Bottom of the lowest band, from local energies, in a rectangular lattice with plane group p2mm

A particle in the infinite continuum has H = −∇² + V, where

V = C₁ + 2 C₂ + C₃
C₁ = cos y
C₂ = cos x cos y
C₃ = cos 2y

The coordinates are the phases bᵢ·r of the cell's reciprocal basis, so ∇² = ∂x² + 0.75∂y², with energies in units of ħ²b₁²/2m. Reciprocal vectors G = (h, j) have integer entries, and |G|² = h² + 0.75j². Bound the least energy E₀, which is measured from V's mean.

Bounds are rounded outwards (lower ones down, upper ones up). Percentages come from the printed numbers.

Term by term V ≥ −(1×1 + 2×1 + 1×1) = −4, and subdividing the cell proves V ≥ v = −2.13. To improve on E₀ ≥ −2.13, write H = (∇ + ∇S)†·(∇ + ∇S) + ε, with S real and periodic. Here ε = V + ∇²S − |∇S|² is the local energy of exp(−S). The first term is nonnegative and annihilates exp(−S), so min ε ≤ E₀ ≤ max ε (Barta).

Build S from C₁, C₂ and C₃. Each symmetrized wave C below has −∇²C = tC, so its coefficient in ∇Cᵢ·∇Cⱼ is that in CᵢCⱼ times (tᵢ + tⱼ − t)/2.

wave | t | size at most
C₁ | 0.75 | 1
C₂ | 1.75 | 1
C₃ | 3 | 1
C₄ = cos x | 1 | 1
C₅ = cos 2x | 4 | 1
C₆ = cos x cos 2y | 4 | 1
C₇ = cos 3y | 6.75 | 1
C₈ = cos 2x cos 2y | 7 | 1
C₉ = cos x cos 3y | 7.75 | 1
C₁₀ = cos 4y | 12 | 1

C₁² = 1/2 + (1/2) C₃, so |∇C₁|² = 3/8 − (3/8) C₃
C₁C₂ = (1/2) C₄ + (1/2) C₆, so ∇C₁·∇C₂ = (3/8) C₄ − (3/8) C₆
C₁C₃ = (1/2) C₁ + (1/2) C₇, so ∇C₁·∇C₃ = (3/4) C₁ − (3/4) C₇
C₂² = 1/4 + (1/4) C₃ + (1/4) C₅ + (1/4) C₈, so |∇C₂|² = 7/16 + (1/16) C₃ − (1/16) C₅ − (7/16) C₈
C₂C₃ = (1/2) C₂ + (1/2) C₉, so ∇C₂·∇C₃ = (3/4) C₂ − (3/4) C₉
C₃² = 1/2 + (1/2) C₁₀, so |∇C₃|² = 3/2 − (3/2) C₁₀

For S = s₁C₁ + s₂C₂ + s₃C₃, ε has mean −0.375 s₁² − 0.4375 s₂² − 1.5 s₃², and its terms include C₁ times 1 − 0.75 s₁ − 1.5 s₁s₃, C₂ times 2 − 1.75 s₂ − 1.5 s₂s₃ and C₃ times 1 − 3 s₃ + 0.375 s₁² − 0.0625 s₂².

The coefficients 4/3, 8/7 and 1/3 would make ∇²S cancel V. Tuned for a term-by-term estimate, S = 0.9 C₂ + 0.31 C₃ gives
ε = −0.498525 + C₁ + 0.0065 C₂ + 0.019375 C₃ + 0.050625 C₅ + 0.354375 C₈ + 0.4185 C₉ + 0.14415 C₁₀.
The waves add up to at most 1.9936 in size, so E₀ ≥ −2.493, which is no better than v.

Tuned for the true minimum, S = 0.28 C₁ + 0.71 C₂ + 0.2 C₃ gives
ε = −0.30994375 + 0.706 C₁ + 0.5445 C₂ + 0.39789375 C₃ − 0.1491 C₄ + 0.03150625 C₅ + 0.1491 C₆ + 0.084 C₇ + 0.22054375 C₈ + 0.213 C₉ + 0.06 C₁₀.
At (0, π), ε ≈ −1.148, and subdivision proves −1.179 ≤ ε ≤ 1.95 everywhere.

Since min ε is concave in S, it can be maximized numerically, and then proved by subdivision. The listed waves join S in order of their terms' sizes in the last ε above. The shortfall is measured from the upper end of −0.88526 ≤ E₀ ≤ −0.88525, which Ritz's method and a Schur complement give in 491 fully symmetric functions (the ground state is positive, so it has that symmetry).

waves in S | rounded coefficients of C₁, C₂, C₃ | E₀ ≥ | relative shortfall | time
C₁, C₂ and C₃ | 0.28, 0.72, 0.20 | −1.178 | 33% | 31 ms
+ C₈, C₉ | 0.29, 0.89, 0.23 | −1.062 | 20% | 47 ms
+ C₄, C₆, C₇ | 0.71, 0.58, 0.25 | −0.989 | 12% | 62 ms
+ C₅, C₁₀ | 0.72, 0.63, 0.26 | −0.943 | 6.5% | 94 ms
+ 10 more from the previous row's ε | 0.87, 0.66, 0.32 | −0.897 | 1.3% | 0.4 s
+ 20 more from the previous row's ε | 0.90, 0.70, 0.35 | −0.8871 | 0.21% | 3.3 s

Second-order perturbation theory gives −1²×(1/2)/0.75 − 2²×(1/4)/1.75 − 1²×(1/2)/3 ≈ −1.405, which is provably too low, by about 59% of |E₀|.

Scale V by λ, and compare the first row's bound and relative shortfall with those of the Schur complement on the 5 functions of least t, which lowers λV among the rest to a floor proved afresh for each λ. Barta's bounds use the unrounded coefficients.

λ | E₀ at most | floor of λV | rounded coefficients in S | Barta | Schur
0.25 | −0.07583 | −0.532 | 0.19, 0.24, 0.076 | −0.1658 (119%) | −0.07595 (0.16%)
1 | −0.88525 | −2.13 | 0.28, 0.72, 0.20 | −1.178 (33%) | −0.914 (3.2%)
4 | −5.89 | −8.51 | 0.46, 1.7, 0.52 | −6.28 (6.6%) | −7.31 (24%)
16 | −28.53 | −34.1 | 0.76, 4.0, 1.3 | −29.11 (2.0%) | −38.9 (36%)

Barta's bound is the higher only at λ = 4 and 16.